Stability against breakup of an exciton on a neutral donor with hole mass 2 and electron masses 10 and 1 in a plane

Four point charges move in a continuous plane, with H = Σ pᵢ²/2mᵢ + Σᵢ<ⱼ qᵢqⱼ/rᵢⱼ and ħ = 1. Particles 1 to 4 have charges +1, −1, +1, −1 and masses ∞, 10, 2, 1. E is the bottom of the spectrum. Labels such as 12 name groups of particles. Is there a bound state, and by how much?

All bounds are rounded outwards (lower ones down, upper ones up). Percentages come from the printed numbers and, except the first trial function's, are rounded down.

By the HVZ theorem the continuum starts at the lowest breakup into two fragments. A trial energy proves binding only against lower bounds on those. A fragment with no attraction counts as 0, and a pair with attraction −g/r and ν = 1/mᵢ + 1/mⱼ has −2g²/ν. Triples are bounded below by a verified local energy (Barta) or by their pairs. Upper bounds come from Gaussians or from their own breakups. Rounded outwards:
12: g = 1, ν = 0.1, energy −20
14: g = 1, ν = 1, energy −2
23: g = 1, ν = 0.6, energy [−3.33334, −3.33333]
34: g = 1, ν = 1.5, energy [−1.33334, −1.33333]
123: [−20.03952, −20.00000], not shown to be below its pair 12
124: [−20.03328, −20.00000], not shown to be below its pair 12
134: [−2.08104, −2.06558], at least 3.2% below its pair 14
234: [−3.34680, −3.33333], not shown to be below its pair 23

The breakups are:
fragments | their charges | energy
12 + 34 | 0, 0 | [−21.33334, −21.33333]
124 + 3 | −1, +1 | [−20.03328, −20.00000]
123 + 4 | +1, −1 | [−20.03952, −20.00000]
14 + 23 | 0, 0 | [−5.33334, −5.33333]
234 + 1 | −1, +1 | [−3.34680, −3.33333]
134 + 2 | +1, −1 | [−2.08104, −2.06558]
13 + 24 | +2, −2 | 0
The lowest is 12 + 34.

A first trial function is exp(−Σ aᵢⱼrᵢⱼ²), with a₁₂ = 160, a₁₄ = 0.011, a₂₃ = 0.029, a₃₄ = 0.69 and the rest zero. Its kinetic energy is Σaν ≈ (160 × 0.1 + 0.011 × 1 + 0.029 × 0.6 + 0.69 × 1.5) ≈ 17.06. Each ⟨1/r⟩ is √(2π/Ω), where Ω is the pair's resistance in a network of conductances aᵢⱼ: Ω₁₂ = 0.006250, Ω₁₃ = 25.11, Ω₁₄ = 25.76, Ω₂₃ = 25.11, Ω₂₄ = 25.75, Ω₃₄ = 1.433. The potential energy is −31.71 + 0.5002 − 0.4939 − 0.5002 + 0.4940 − 2.094 ≈ −33.80. The total, about −16.74, is 22% short of −21.33334.

Sums of such Gaussians, with every aᵢⱼ locally optimized as a random search adds terms, under a growing cap on their widths, give in ball arithmetic the upper bounds U. Margins are relative, and rounded down.
Gaussians | U | margin below −21.33334 | seconds
1 | −16.747 | −21.5% | 0.08
3 | −20.772 | −2.64% | 0.3
8 | −21.254 | −0.372% | 0.9
20 | −21.32851 | −0.0227% | 1.9
60 | −21.33285 | −0.00230% | 4.2
200 | −21.33310 | −0.00113% | 14

The best U stays 2.3×10⁻⁴ above the fragments' upper bound, with ⟨r₂₄⟩ = 24 in the last trial state. So no binding is found, though these bounds don't exclude it. A separate splitting of H into triples gives E ≥ −21.497, so the binding energy is at most 0.164.